18 particles with the image-screened repulsion 1/r − 1/√(r² + 1) in a periodic 2D cell

18 identical classical particles lie in a periodic cell of area 18, which is a 1 : √3 rectangle. They and their images interact by v(r) = 1/r − 1/√(r² + 1). Enclose e₀, the least value of the energy per particle e.

Bounds, including the one on the difference from the infinite crystal, are rounded outwards (lower ones down, upper ones up). Gaps come from the printed bounds.

The edges are 3.224, 5.584, and the wave exp(2πik·x) with indices (n₁ n₂) has k² = q/31.177, where q = 3n₁² + n₂². Take Ewald's split v = s + w with s = ∫ exp(−τr²) (1 − exp(−τ)) dτ/√(πτ) over τ > π, and let a hat denote the Fourier transform. Then e = b + ½ Σ s(r) + ½ Σ m ŵ(k). The first sum is over a particle's partners and images, averaged over particles, and the second over k ≠ 0, with m = |Σ exp(2πik·x)|²/324. The constant is b = [ŵ(0) − w(0)]/2 = 1.640419628. Both sums are nonnegative, so e₀ ≥ 1.6404.

A Bravais lattice fits if its reciprocal basis has integer indices with determinant ±18. The best found are:
basis | q | first three r (partners) | ½ Σ s | ½ Σ m ŵ | e, at most
(3 3) (0 6) | 36, 36 | 1.075 (6), 1.861 (6), 2.149 (6) | 0.0192642405 | 0.0181143510 | 1.677798220
(3 2) (0 6) | 31, 36 | 0.997 (2), 1.075 (2), 1.174 (2) | 0.02131 | 0.01997 | 1.68170
(2 4) (2 −5) | 28, 37 | 0.948 (2), 1.089 (2), 1.254 (2) | 0.02508 | 0.02337 | 1.6889
(1 5) (3 −3) | 28, 36 | 0.948 (2), 1.075 (2), 1.291 (2) | 0.0255 | 0.0237 | 1.6897
None of 304 numerical descents beats the first.

Following Delsarte and Yudin, move a function g(x) = Σ g_k cos(2πk·x)/18 from the first sum to the second. Both stay nonnegative if g lies below s summed over images and g_k ≥ −ŵ(k), and the bound rises by [g₀ − g(0)]/2. Linear programs find g, and Taylor bounds on boxes prove the inequality. Gaps are relative to the 0.0374 between b and the upper bound. Unused waves have g_k = 0, so their ½ Σ m ŵ is dropped, which is listed for the best trial on the same scale. The relaxed (dual) optimum can give an unused wave an impossible m ≤ −0.002, and the first with k² < 5.5 is named.
q up to | waves | lower bound | gap | dropped | violated | seconds
9 | 16 | 1.6461 | 85% | 48% | m(1 3) = −0.58 | 0.2
19 | 36 | 1.6555 | 60% | 48% | m(2 3) = −0.50 | 0.3
31 | 60 | 1.6596 | 49% | 48% | – | 0.4
67 | 124 | 1.67779332 | 0.013% | under 0.1% | – | 0.4 (second of two passes)
103 | 186 | 1.67779339 | 0.013% | under 0.1% | – | 0.4
157 | 294 | 1.677798176 | 0.00012% | under 0.1% | – | 0.3 (second of two passes)
So 1.677798176 ≤ e₀ ≤ 1.677798220. The smallest gaps also reflect the solver's tolerance, which tightens from row to row.

Some waves of the best certificate, with m averaged over those related by symmetry (uncertified; 0 means zero within the solvers' tolerance):
indices | number | q | k | ŵ | ŵ + g_k | m, relaxed | m, trial
(0 1) | 2 | 1 | 0.179 | 1.85 | 1.87 | 0 | 0
(1 0) | 2 | 3 | 0.310 | 0.957 | 0.965 | 0 | 0
(0 2) | 2 | 4 | 0.358 | 0.744 | 0.747 | 0 | 0
(1 4) | 4 | 19 | 0.781 | 0.0571 | 0.0303 | 0 | 0
(2 3) | 4 | 21 | 0.821 | 0.0431 | 0.0191 | 0 | 0
(0 5) | 2 | 25 | 0.895 | 0.0249 | 0.00375 | 0 | 0
(3 0) | 2 | 27 | 0.931 | 0.0191 | 8.0×10⁻⁵ | 0 | 0
(1 5) | 4 | 28 | 0.948 | 0.0168 | 2.7×10⁻⁵ | 0 | 0
(2 4) | 4 | 28 | 0.948 | 0.0168 | 3.2×10⁻⁵ | 0 | 0
(3 1) | 4 | 28 | 0.948 | 0.0168 | 2.3×10⁻⁵ | 0 | 0
(3 2) | 4 | 31 | 0.997 | 0.0114 | 5.0×10⁻⁶ | 0 | 0
(0 6) | 2 | 36 | 1.075 | 0.00604 | 0 | 1 | 1
(3 3) | 4 | 36 | 1.075 | 0.00604 | 0 | 1 | 1
(2 5) | 4 | 37 | 1.089 | 0.00533 | 7.0×10⁻⁶ | 0 | 0
(1 6) | 4 | 39 | 1.118 | 0.00416 | 7.4×10⁻⁶ | 0 | 0
(3 4) | 4 | 43 | 1.174 | 0.00255 | 4.0×10⁻⁶ | 0 | 0
(2 6) | 4 | 48 | 1.241 | 0.00140 | 0.0025 | 0 | 0
(4 0) | 2 | 48 | 1.241 | 0.00140 | 2.6×10⁻⁵ | 0 | 0
(0 7) | 2 | 49 | 1.254 | 0.00124 | 1.4×10⁻⁵ | 0 | 0
(4 1) | 4 | 49 | 1.254 | 0.00124 | 0.00012 | 0 | 0

The infinite triangular crystal has e = 1.677798220. The trial matches that, and nothing in this cell is more than 4.4×10⁻⁸ lower.